Closed-form bounds for a benzenoid C₂₆H₁₆ hydrocarbon of six rings in the Hubbard model

The molecule is C₂₆H₁₆, with the SMILES c1ccc2cc3c(cc2c1)c1ccccc1c1cc2ccccc2cc13. Its 26 carbons, numbered in that order, have one π orbital each, and the 31 bonds are 1–2–…–10, 11–12–…–26, 1–10, 4–9, 6–26, 7–11, 11–16, 17–26 and 19–24. The Hamiltonian is H = −t Σ hᵢⱼ + U Σ nᵢ↑nᵢ↓, where hᵢⱼ = Σσ (c†ᵢσ cⱼσ + h.c.) hops along a bond. Here t = 1 and U = 12, so energies are in units of t.

We bracket E₀, the lowest energy of this finite lattice model with 26 π electrons, from the bond graph and its spectrum. Working figures are rounded, while bounds come from interval arithmetic.

Bounds are rounded outwards (lower ones down, upper ones up), and working figures to the nearest. Gaps and percentages come from the printed bounds, and a percentage after “at least” is rounded down.

The graph is bipartite, with the 13 atoms 1, 3, 5, 7, 9, 12, 14, 16, 18, 20, 22, 24 and 26 on one sublattice and 13 on the other, so by Lieb's theorem the ground state has spin 0. Its adjacency matrix A has no zero eigenvalues, and the eigenvalues are ±x, where y = x² solves y¹³ − 31y¹² + 419y¹¹ − … − 361 = 0. So x = 2.57926, 2.28694, 2.14913, 1.81269, 1.64429, 1.39416, 1.29806, 1.21255, 1.14075, 1, 0.76282, 0.52068 and 0.50576. Dropping the repulsion gives E₀ ≥ −2Σx ≥ −36.615.

At half filling the repulsion equals 6Σ(nᵢ − 1)². Shared equally among each atom's bonds, it leaves 31 dimers, whose lowest states are singlets at w/2 − √(w²/4 + 4), with w the mean of 12/degree over the two ends.

degrees | bonds | w | energy ≥
2 and 2 | 9 | 6 | −0.6056
2 and 3 | 14 | 5 | −0.7016
3 and 3 | 8 | 4 | −0.8285

These add up to −21.9008. Give each atom all of its repulsion and half of each hop. Its d neighbours act as one orbital with hopping √d/2, so that star's lowest energy is 3 − √(9 + d). With 16 of degree 2 and 10 of degree 3, E₀ ≥ −16×0.3167 − 10×0.4642 = −9.7092.

Langer and Mattis's bound splits H − 78 by spin, into two copies of Tσ + 3Σsᵢ(nᵢσ − ½), where Tσ is one spin's hopping and sᵢ = 2nᵢ,−σ − 1 = ±1 is conserved. With s the diagonal matrix of those signs, each is at least −½tr√(A² + 9 − 3(As + sA)). Changing sign on one sublattice reverses only the last term, so by concavity it can be dropped:
E₀ ≥ 78 − tr√(A² + 9) ≈ 78 − 2(3.9563 + 3.7723 + 3.6904 + 3.5051 + 3.4211 + 3.3081 + 3.2688 + 3.2358 + 3.2096 + 3.1623 + 3.0955 + 3.0448 + 3.0423) = −9.4248, and the certified bound is E₀ ≥ −9.425.

For upper bounds, let the two spins fill the negative levels of −A with opposite staggered potentials ±Δ. At Δ = 5.8, with ω = √(x² + Δ²), each eigenvalue ±x contributes −x²/ω to the hopping energy and Δ/ω to the total staggered moment.

x | eigenvalues | ω | x²/ω | Δ/ω
2.57926 | 2 | 6.3476 | 1.0480 | 0.9137
2.28694 | 2 | 6.2346 | 0.8389 | 0.9303
2.14913 | 2 | 6.1854 | 0.7467 | 0.9377
1.81269 | 2 | 6.0767 | 0.5407 | 0.9545
1.64429 | 2 | 6.0286 | 0.4485 | 0.9621
1.39416 | 2 | 5.9652 | 0.3258 | 0.9723
1.29806 | 2 | 5.9435 | 0.2835 | 0.9759
1.21255 | 2 | 5.9254 | 0.2481 | 0.9788
1.14075 | 2 | 5.9111 | 0.2201 | 0.9812
1.00000 | 2 | 5.8856 | 0.1699 | 0.9855
0.76282 | 2 | 5.8499 | 0.0995 | 0.9915
0.52068 | 2 | 5.8233 | 0.0466 | 0.9960
0.50576 | 2 | 5.8220 | 0.0439 | 0.9962

The hopping energy is −10.1204, and the moment per atom is m = 0.96736. Each atom's double occupancy is (1 − mᵢ²)/4, and uneven moments only lower the total, so this spin-density wave's repulsion is at most 78(1 − m²) ≈ 5.0087, and E₀ ≤ −5.111. A self-consistent unrestricted determinant reaches −5.114.

A product of singlets puts the six-electron ground state on the hexagons {1, 2, 3, 4, 9, 10}, {11, 12, 13, 14, 15, 16} and {17, 18, 19, 24, 25, 26} (at most −1.3998 each) and the two-electron one on 5–6, 7–8, 20–21 and 22–23 (6 − √40 = −0.3246 each). The other nine bonds average to zero, so E₀ ≤ −5.497.

With the product of singlets, −9.425 ≤ E₀ ≤ −5.497, a gap of 71% of that state's binding energy from separate atoms. A matrix-product state of bond dimension 200 reaches −6.650, so at least 29% of that gap is on the upper side. The ground state is also a trial state at any other U′, with energy E₀ + (U′ − 12)D, where D = Σ⟨nᵢ↑nᵢ↓⟩. Langer and Mattis's bound is −15.030 at U′ = 6.5 and −4.270 at U′ = 28.5, so (−4.270 + 6.650)/16.5 ≤ D ≤ (−6.650 + 15.030)/5.5. The mean double occupancy D/26 therefore lies between 0.005 and 0.059.